Partition function of an Ising ferromagnet on a 4×4 square grid

Spins σ = ±1 on sites a to p have H = −ΣJσσ′ over 24 bonds.
J = 1: ab, ae, bc, bf, cd, cg, dh, ef, ei, fg, fj, gh, gk, hl, ij, im, jk, jn, kl, ko, lp, mn, no, op
Bound ln Z at kT = 2.

Bounds are rounded outwards (lower ones down, upper ones up), and the gaps between them come from the printed numbers.

As a trial state, keep only the tree ae, bf, cg, dh, ef, fj, gh, gk, ij, im, jk, jn, kl, ko, lp. Correlations multiply along it, with t = tanh(1/2) = 0.4621, so the other bonds' J⟨σσ⟩ are: ab via ef, t³; bc via fjkg, t⁵; cd via gh, t³; ei via fj, t³; fg via jk, t³; hl via gk, t³; mn via ij, t³; no via jk, t³; op via kl, t³. Gibbs–Bogoliubov adds (8t³ + t⁵)/T to 16 ln 2 + 15 ln cosh(1/2), so ln Z ≥ 13.297. Retuning the tree's correlations gives 13.892, with jk moving most, to 0.90.

If a random tree contains each bond with probability ρ, then H is the mean of tree models with couplings J/ρ, and convexity bounds ln Z from above. With the two trees
ae, bc, bf, dh, ef, ei, gh, gk, hl, im, jk, jn, mn, no, op
ab, bf, cd, cg, dh, ef, fg, fj, ij, im, jk, kl, ko, lp, no
equally likely, ln Z ≤ 16 ln 2 + 9 ln cosh(1) + 6 ln cosh(1/2) ≤ 15.716. Over all 100,352 spanning trees, ρ is the effective resistance: 61/112 on fg, fj, gk, jk; 127/224 on bf, cg, ef, gh, ij, jn, kl, ko; 75/112 on bc, ei, hl, no; 157/224 on ab, ae, cd, dh, im, lp, mn, op. That gives 15.483.

Any n sites can hold Σρ ≤ n − 1, and within that limit the best ρ evens out |J|/ρ. The densest part is the whole graph, with Σ|J| = 24 for 15 tree bonds. So ln Z ≤ 16 ln 2 + 15 ln cosh(4/5) ≤ 15.452, whatever the signs.

Splitting Z by the relative signs of some spins merges them into one, which feels the sum of their fields. Each line bounds one branch's ln Z with its own best ρ, after any constant ΣJσσ′/T among the merged spins.
f = k: field b + e + 2g + 2j + l + o; 15 ln 2 + 2 ln cosh(1) + 12 ln cosh(5/6) ≤ 15.0231
f = −k: field b + e − l − o; 15 ln 2 + 14 ln cosh(5/7) ≤ 13.7008
f = k = a: field 2b + 2e + 2g + 2j + l + o; 14 ln 2 + 6 ln cosh(1) + 7 ln cosh(6/7) ≤ 14.614
f = k = −a: field 2g + 2j + l + o; 14 ln 2 + 2 ln cosh(1) + 5 ln cosh(4/5) + 4 ln cosh(3/4) + 2 ln cosh(1/2) ≤ 13.299
f = −k = a: field 2b + 2e − l − o; 14 ln 2 + 2 ln cosh(1) + 11 ln cosh(8/11) ≤ 13.256
f = −k = −a: field −l − o; 14 ln 2 + 9 ln cosh(2/3) + 4 ln cosh(1/2) ≤ 12.052
f = k = a = p: field 2b + 2e + 2g + 2j + 2l + 2o; 13 ln 2 + 12 ln cosh(1) ≤ 14.217
f = k = a = −p: field 2b + 2e + 2g + 2j; 13 ln 2 + 6 ln cosh(1) + 4 ln cosh(3/4) + 2 ln cosh(1/2) ≤ 12.887
f = k = −a = p: field 2g + 2j + 2l + 2o; 13 ln 2 + 6 ln cosh(1) + 4 ln cosh(3/4) + 2 ln cosh(1/2) ≤ 12.887
f = k = −a = −p: field 2g + 2j; 13 ln 2 + 2 ln cosh(1) + 6 ln cosh(2/3) + 4 ln cosh(1/2) ≤ 11.604
f = −k = a = p: field 2b + 2e; 13 ln 2 + 2 ln cosh(1) + 6 ln cosh(2/3) + 4 ln cosh(1/2) ≤ 11.604
f = −k = a = −p: field 2b + 2e − 2l − 2o; 13 ln 2 + 4 ln cosh(1) + 8 ln cosh(3/4) ≤ 12.813
f = −k = −a = p: field 0; 13 ln 2 + 6 ln cosh(2/3) + 4 ln cosh(1/2) ≤ 10.737
f = −k = −a = −p: field −2l − 2o; 13 ln 2 + 2 ln cosh(1) + 6 ln cosh(2/3) + 4 ln cosh(1/2) ≤ 11.604
The table sums Z over these branches and those of further splits, giving each its own retuned tree for the lower bound. The spins are picked greedily for the upper bound, in an untimed search. Gaps are relative to ln Z − 16 ln 2, which by enumeration is 3.408.
spins merged | ln Z ≥ | ln Z ≤ | gap | time
fk | 14.019 | 15.260 | 36% | 0.1 s
fka | 14.142 | 15.086 | 28% | 0.2 s
fkap | 14.251 | 14.923 | 20% | 0.4 s
fkapc | 14.295 | 14.886 | 17% | 0.7 s
fkapch | 14.374 | 14.708 | 9.8% | 1 s
fkapchi | 14.421 | 14.673 | 7.4% | 2 s
fkapchin | 14.497 | 14.498 | 0.029% | 0.5 s

Of nine rings of 4 bonds, none is frustrated. Enumeration gives the levels −24 (×2), −20 (×8), −18 (×32), −16 (×72), … and ln Z = 14.498. Bethe's choice ρ = 1 gives 13.973, which the bounds already show to be too low. At other temperatures, without branching, ln Z is bounded as follows.
T | tree ≥ | exact | reweighted ≤
8 | 11.20 | 11.28 | 11.39
4 | 11.58 | 11.87 | 12.26
1 | 24.78 | 24.82 | 25.30
1/2 | 48.69 | 48.69 | 48.72